The low levels of He₄H₃¹⁰⁺ as a piece of the body-centred cubic lattice

Nuclei 1–7, of charges 1, 2, 2, 1, 1, 2, 2, are fixed at (0,1,1), (1,0,0), (1,0,2), (2,1,1), (2,3,1), (3,2,0) and (3,2,2), in units of 1.5/√3. An electron in ℝ³, at distances r₁, …, r₇ from them, has H = −½Δ − 1/r₁ − 2/r₂ − 2/r₃ − 1/r₄ − 1/r₅ − 2/r₆ − 2/r₇ in atomic units. Which levels lie below −4.5, and in what order?

Bounds are rounded outwards (lower ones down, upper ones up). Gaps come from the printed bounds.

The point group C₂v makes the sites within {1,5} and {2,3,6,7} equivalent. Its 4 symmetry sectors are named here by a function that belongs to each, about the centroid, (s) being the invariant one. The second level of (s) is called 2(s). One s orbital on each of the 7 sites spans 3×(s), (z), 2×(x+y) and (z(x+y)), and the 21 p orbitals span 6×(s), 5×(z), 6×(x+y) and 4×(z(x+y)).

The table gives the distances Rᵢⱼ and, from their unrounded values, the potential of the other charges Zⱼ and ⟨H⟩ (rounded up) in each nucleus's own 1s orbital.
site | to 1 | to 2 | to 3 | to 4 | to 5 | to 6 | to 7 | Σ Zⱼ/Rᵢⱼ | 1s energy
1 | 0 | 1.5 | 1.5 | 1.73 | 2.45 | 2.87 | 2.87 | 5.04 | −5.13
2 | 1.5 | 0 | 1.73 | 1.5 | 2.87 | 2.45 | 3 | 4.32 | −6.30
4 | 1.73 | 1.5 | 1.5 | 0 | 1.73 | 1.5 | 1.5 | 6.49 | −6.22

By Birman–Schwinger, the levels below −(3)²/2 are as many as the eigenvalues above 3 of Σ ZᵢPᵢₙ/n, where Zᵢ is site i's charge and Pᵢₙ projects on its shell n of Sturmians (hydrogen orbitals with exponent 3) in the inner product of −½Δ + 4.5. Past shell N, replacing 1/n by 0 can only lower that count, and by 1/(N+1) only raise it. The larger count is finite once 11/(N+1) < 3, from N = 3 on. Interval arithmetic gives these numbers of levels in each sector, and of states in all:
N | (s) | (z) | (x+y) | (z(x+y)) | states | time
2 | ≥0 | ≥0 | ≥0 | ≥0 | ≥0 | 9 ms
3 | 1–12 | 0–6 | 0–9 | 0–5 | 1–32 | 40 ms
4 | 1–4 | 1–2 | 1–4 | 0–1 | 3–11 | 60 ms
6 | 3 | 1 | 1–2 | 1 | 6–7 | 0.2 s
8 | 3 | 1 | 2 | 1 | 7 | 0.6 s
So exactly 7 states, not counting spin, lie below −4.5.

Moving the exponent from 3 until a count changes encloses each level E.
level | N=4 (0.4 s) | N=8 (1.6 s) | N=11 (9.2 s) | functions | last gap/(−E)
1(s) | [−7.85, −6.15] | [−7.19, −7.07] | [−7.157, −7.113] | 953 | 0.6%
2(s) | [−6.28, −4.15] | [−5.48, −5.27] | [−5.423, −5.344] | 953 | 1%
3(s) | [−5.58, −3.51] | [−5.203, −5.155] | [−5.195, −5.182] | 953 | 0.3%
1(z) | [−7.47, −4.60] | [−6.22, −5.93] | [−6.15, −6.03] | 851 | 2%
1(x+y) | [−7.72, −4.96] | [−6.75, −6.54] | [−6.695, −6.614] | 917 | 1%
2(x+y) | [−5.57, −2.96] | [−4.75, −4.59] | [−4.711, −4.670] | 917 | 0.9%
1(z(x+y)) | [−7.43, −3.70] | [−6.02, −5.60] | [−5.92, −5.77] | 821 | 3%
Of 17 pairs of levels in different sectors, these columns order 1, 16 and 17. N = 11 proves 1(s) < 1(x+y) < 1(z) < 1(z(x+y)) < 2(s) < 3(s) < 2(x+y).

The first excitation, to 1(x+y), costs between 0.418 and 0.543.

With all lengths times 2, N = 11 gives 1(s) in [−4.42, −4.02], 1(x+y) in [−4.41, −3.98], 1(z) in [−4.38, −3.90], 1(z(x+y)) in [−4.37, −3.89], 2(s) in [−3.70, −3.57], 3(s) in [−3.159, −3.111] and 2(x+y) in [−3.22, −3.08]. These enclosures don't show that any pair changes order.